Gap of a frustration-free condensate with 3 modes

N bosons with annihilators a, b, c have the Hamiltonian H/N, where H = 2B₁†B₁ + B₂†B₂ + 2B₃†B₃ and
B₁ = a² − c²
B₂ = ab − ac
B₃ = ab − bc
Bound the least nonzero level Δ as N → ∞.

All bounds are rounded outwards (lower ones down, upper ones up). The percentage width comes from the printed bounds.

H is a sum of positive terms hᵢⱼ, one for each pair of particles. On monomials in the creation operators it acts by differentiation, and is an integer matrix. Two particles: H = [[4,−4], [−4,4]] on a²,c²; H = [[3,−1,−2], [−1,1,0], [−2,0,2]] on ab,ac,bc; and H = 0 on any other pair. So a pair term has norm 8.

Upper bounds. A condensate φ on which every B vanishes has zero energy. Move one boson to an eigenvector of the weighted sum of ∇B∇Bᵀ/|φ|². That state is an eigenstate of H/N up to an error of order 1/√N, so each nonzero eigenvalue x is at least Δ. For example, by amplitudes a:b:c,
0:1:0 has [[3,0,−2], [0,0,0], [−2,0,2]], x(x² − 5x + 2) = 0, so Δ ≤ (5 − √17)/2 ≤ 0.43845.
1:1:1 has [[10,0,−10], [0,1,−1], [−10,−1,11]]/3, x(3x² − 22x + 10) = 0, so Δ ≤ (11 − √91)/3 ≤ 0.4869.

Lower bounds. H² sums products of pair terms that coincide (≥ 0), share one particle (T) or are disjoint (R ≥ 0). If T + tR ≥ κH for n particles and some fixed t, averaging over the n-subsets of N particles gives T + tR(n − 3)/(N − 3) ≥ κH(N − 2)/(n − 2). For large N the left side is at most H², so Δ ≥ κ/(n − 2). For n = 3, κ is the least generalized eigenvalue away from the zero mode. On the class of connected states on which H acts:
a³,a²b,a²c,ab²,abc,ac²,b²c,bc²,c³: H = [[12,0,0,0,0,−4,0,0,0], [0,10,−2,0,−2,0,0,−4,0], [0,−2,6,0,0,0,0,0,−12], [0,0,0,6,−1,0,−4,0,0], [0,−4,0,−2,6,−2,0,−4,0], [−12,0,0,0,−1,6,0,0,0], [0,0,0,−4,0,0,4,0,0], [0,−4,0,0,−2,0,0,8,0], [0,0,−4,0,0,0,0,0,12]], T = [[96,0,0,0,4,−40,0,0,0], [0,68,−24,4,−14,4,0,−32,24], [0,−24,52,0,2,0,0,8,−120], [0,4,0,26,−8,2,−20,4,0], [24,−28,4,−16,32,−16,4,−20,0], [−120,4,0,2,−8,50,0,0,0], [0,0,0,−20,2,0,16,0,0], [0,−32,8,4,−10,0,0,40,0], [0,8,−40,0,0,0,0,0,96]], 3κ⁸ − 100κ⁷ + 1274κ⁶ − 7530κ⁵ + 18520κ⁴ − 1772κ³ − 42200κ² − 7424κ + 9728 = 0, κ = −0.8217
That proves nothing.

Lower bounds on Δ as n grows. Knabe's version uses only the n-particle gap ε and the pair term's norm, and the other columns are κ/(n − 2):
n | largest matrix | gap ε of H ≥ | Knabe (ε − 8)/(n − 2) | t = 0 | t = 1 | t = 100 | seconds
3 | 9 | 0.9322 | none | fails (≈ −0.82) | fails (≈ −0.82) | fails (≈ −0.82) | 0.01
4 | 14 | 1.163 | none | fails (≈ −0.46) | fails (≈ −0.24) | 0.0979 | 0.01
5 | 20 | 1.392 | none | fails (≈ −0.23) | fails (≈ −0.073) | 0.289 | 0.01
7 | 35 | 1.973 | none | fails (≈ −0.097) | 0.0731 | 0.392 | 0.02
10 | 65 | 3.135 | none | fails (≈ −0.018) | 0.191 | 0.4326 | 0.03
15 | 135 | 5.512 | none | 0.0352 | 0.307 | 0.4367 | 0.09
25 | 350 | 10.03 | 0.0882 | 0.0731 | 0.378 | 0.43755 | 0.8

So 0.43755 ≤ Δ ≤ 0.43845, a width of 0.21% of the upper bound. A worst state (uncertified) at n = 25, t = 100 has mean composition 2:96:2%, against 0:100:0% for the best condensate above.